A quantum dot of 18 unit cubes in four layers

Layer 1:
· · · · ·
· · · · ·
· · A · ·
· B C · ·

Layer 2:
· D · · ·
· E F G ·
H I J K ·
L M N · ·

Layer 3:
· · · · ·
· · · · ·
· · O P ·
· · · · ·

Layer 4:
· · · · ·
· · · · ·
· · · Q R
· · · · ·

Layers are stacked along z, with x to the right and y up the page. Bound the lowest eigenvalue λ of the continuum −∇² in the union of A to R, with ψ = 0 on its surface. How much does λ rise when one cube is removed?

Bounds, including those on each rise, are rounded outwards (lower ones down, upper ones up). Gaps and rises come from the printed bounds.

Enlarging the dot lowers λ, so the enclosing 5×4×4 box gives λ ≥ π²(1/25 + 1/16 + 1/16) ≥ 1.628. The ball of the same volume 18, with a radius just under 1.6258, lies lower too (Faber–Krahn), so λ ≥ π²/1.6258² ≥ 3.733. Along a wall-to-wall chord of length ℓ, the kinetic energy is at least π²/ℓ² per unit probability. Summed over the axis-parallel chords through a point, 1/ℓ² is 1/16 + 1/9 + 1/9 = 41/144 in J; 1/16 + 1/9 + 1/4 = 61/144 in K and M; 1/9 + 1/9 + 1/4 = 17/36 in N; 1/4 + 1/4 + 1/4 = 3/4 in C; 1/16 + 1/16 + 1 = 9/8 in I; 1/16 + 1/9 + 1 = 169/144 in E; and no less in A, B, D, F, G, H, L, O, P, Q and R. So λ ≥ 41π²/144 ≥ 2.810.

A plane section, which costs at least its own lowest level (certified separately), can replace two of the chords. Each cube then pays for its section and for the chord normal to it.

normal | sections and their lower bounds | a cheapest cube | λ ≥
x | ACFJNO 4.31; BDEIM 9.31; GKPQ 9.35; HL 12.33; R 19.73 | J: 4.31 + π²/16 | 4.92
y | AHIJKOPQR 4.14; BCLMN 4.69; EFG 10.96; D 19.73 | I: 4.14 + π²/16 | 4.75
z | DEFGHIJKLMN 2.27; ABC 9.58; OP, QR 12.33 | J: 2.27 + π²/9 | 3.36

The inscribed 3×2×1 box EFGIJK gives λ ≤ 49π²/36 ≤ 13.44. A better trial state mixes the normalized ground states of four boxes, each extended by zero: u₁ on EFGIJK (3×2×1, level 13.44), u₂ on HIJLMN (3×2×1, level 13.44), u₃ on ACJN (1×2×2, level 14.81) and u₄ on JKOP (2×1×2, level 14.81). Where they overlap, (∫uᵢuⱼ, ∫∇uᵢ·∇uⱼ) is (0.193, 1.46) for u₁u₂; (0.136, 0.151) for u₁u₃; (0.291, 1.77) for u₁u₄; (0.214, 1.30) for u₂u₃; (0.0671, 0.0973) for u₂u₄; (0.114, 0.283) for u₃u₄. These are rounded to the safe side, and ψ = 10u₁ + 8u₂ + 7u₃ + 7u₄ has ∫ψ² ≥ 395.3152 and ∫|∇ψ|² ≤ 4342.3116, so λ ≤ 10.99.

Hersch's method gives each shared face its own number p, and adds p∫ψ² over that face to the energy on one side and −p∫ψ² on the other, which changes nothing in total. Each cube then separates into intervals with these Robin coefficients at their ends (∞ at walls), and λ is at least the lowest cube's level. The table gives each interval's two coefficients and its ground state, with rounded constants and coordinates measured within the cube, and adds up the exact levels, each rounded down.

cube | x ends: ground state | y | z | level ≥
A | (∞, ∞): sin(πx) | (−0.2, ∞): sin(1.43(1−y)) | (∞, −2.1): sinh(2.03z) | 9.86 + 2.05 − 4.12 = 7.79
B | (∞, −1.2): sinh(0.790x) | (∞, ∞): sin(πy) | (∞, −1.4): sinh(1.14z) | −0.63 + 9.86 − 1.31 = 7.92
C | (1.2, ∞): sin(2.09(1−x)) | (∞, 0.2): sin(1.69y) | (∞, −0.8): sin(0.759z) | 4.37 + 2.85 + 0.57 = 7.79
D | (∞, ∞): sin(πx) | (−3.4, ∞): sinh(3.39(1−y)) | (∞, ∞): sin(πz) | 9.86 − 11.51 + 9.86 = 8.21
E | (∞, −1.1): sinh(0.553x) | (−1.4, 3.4): sinh(1.31(1−y) + 0.41) | (∞, ∞): sin(πz) | −0.31 − 1.73 + 9.86 = 7.82
F | (1.1, 0.6): cos(1.20x − 0.74) | (−1.9, ∞): sinh(1.80(1−y)) | (∞, ∞): sin(πz) | 1.44 − 3.24 + 9.86 = 8.06
G | (−0.6, ∞): sin(1.05(1−x)) | (−1.8, ∞): sinh(1.68(1−y)) | (∞, ∞): sin(πz) | 1.10 − 2.82 + 9.86 = 8.14
H | (∞, −1.9): sinh(1.80x) | (−0.4, ∞): sin(1.26(1−y)) | (∞, ∞): sin(πz) | −3.24 + 1.59 + 9.86 = 8.21
I | (1.9, −1.5): sinh(1.48x + 1.0) | (−0.4, 1.4): sin(0.573(1−y) + 0.39) | (∞, ∞): sin(πz) | −2.20 + 0.32 + 9.86 = 7.98
J | (1.5, 1.6): cos(1.56x − 0.77) | (0.9, 1.9): cos(1.46y − 0.55) | (2.1, 2.4): cos(1.79z − 0.86) | 2.44 + 2.14 + 3.21 = 7.79
K | (−1.6, ∞): sinh(1.43(1−x)) | (∞, 1.8): sin(2.25y) | (∞, 1.6): sin(2.20z) | −2.04 + 5.04 + 4.83 = 7.83
L | (∞, −2.3): sinh(2.25x) | (∞, 0.4): sin(1.79y) | (∞, ∞): sin(πz) | −5.06 + 3.20 + 9.86 = 8.00
M | (2.3, −0.7): sinh(0.0808x + 0.035) | (∞, 0.4): sin(1.79y) | (1.4, ∞): sin(2.15(1−z)) | −0.01 + 3.20 + 4.61 = 7.80
N | (0.7, ∞): sin(1.92(1−x)) | (∞, −0.9): sin(0.542y) | (0.8, ∞): sin(1.96(1−z)) | 3.68 + 0.29 + 3.83 = 7.80
O | (∞, 0.8): sin(1.96x) | (∞, ∞): sin(πy) | (−2.4, ∞): sinh(2.36(1−z)) | 3.83 + 9.86 − 5.56 = 8.13
P | (−0.8, ∞): sin(0.759(1−x)) | (∞, ∞): sin(πy) | (−1.6, 2.9): sinh(1.56(1−z) + 0.60) | 0.57 + 9.86 − 2.43 = 8.00
Q | (∞, 3.4): sin(2.51x) | (∞, ∞): sin(πy) | (−2.9, ∞): sinh(2.88(1−z)) | 6.28 + 9.86 − 8.31 = 7.83
R | (−3.4, ∞): sinh(3.39(1−x)) | (∞, ∞): sin(πy) | (∞, ∞): sin(πz) | −11.51 + 9.86 + 9.86 = 8.21

Hence λ ≥ 7.79, set by A, C and J, which beats the planes' 4.92. Subdividing tightens this. Each row below uses the optimal p on its grid for the lower bound, and Rayleigh–Ritz with piecewise triquadratic functions for the upper one. Graded parts grow as 1:3:5 from both ends.

parts per side | numbers p | functions | lower | upper | gap/upper | time
1 | 24 | 49 | 7.86 | 9.39 | 16% | 8 ms
2 equal | 312 | 723 | 8.19 | 9.18 | 11% | 50 ms
4 equal | 2976 | 7399 | 8.58 | 9.08 | 5.5% | 0.5 s
4 graded | 2976 | 7399 | 8.71 | 9.05 | 3.8% | 0.5 s
6 graded | 10584 | 26939 | 8.85 | 9.03 | 2.0% | 5.0 s

Removing a cube can only raise λ. The same method encloses the new level, here for seven of the cubes, favouring the well-occupied ones, beside the (uncertified) probability that each held before. Rises are measured from [8.85, 9.03].

removed | probability | lower | upper | rise
B | 1.9% | 9.11 | 9.44 | 0.88% to 6.7%
F | 4.5% | 9.45 | 9.77 | 4.6% to 11%
I | 8.8% | 10.26 | 10.61 | 13% to 20%
J | 40% | 12.32 | 12.61 | 36% to 43%
K | 5.4% | 9.48 | 9.76 | 4.9% to 11%
M | 8.1% | 9.58 | 9.94 | 6.0% to 13%
N | 14% | 10.46 | 10.76 | 15% to 22%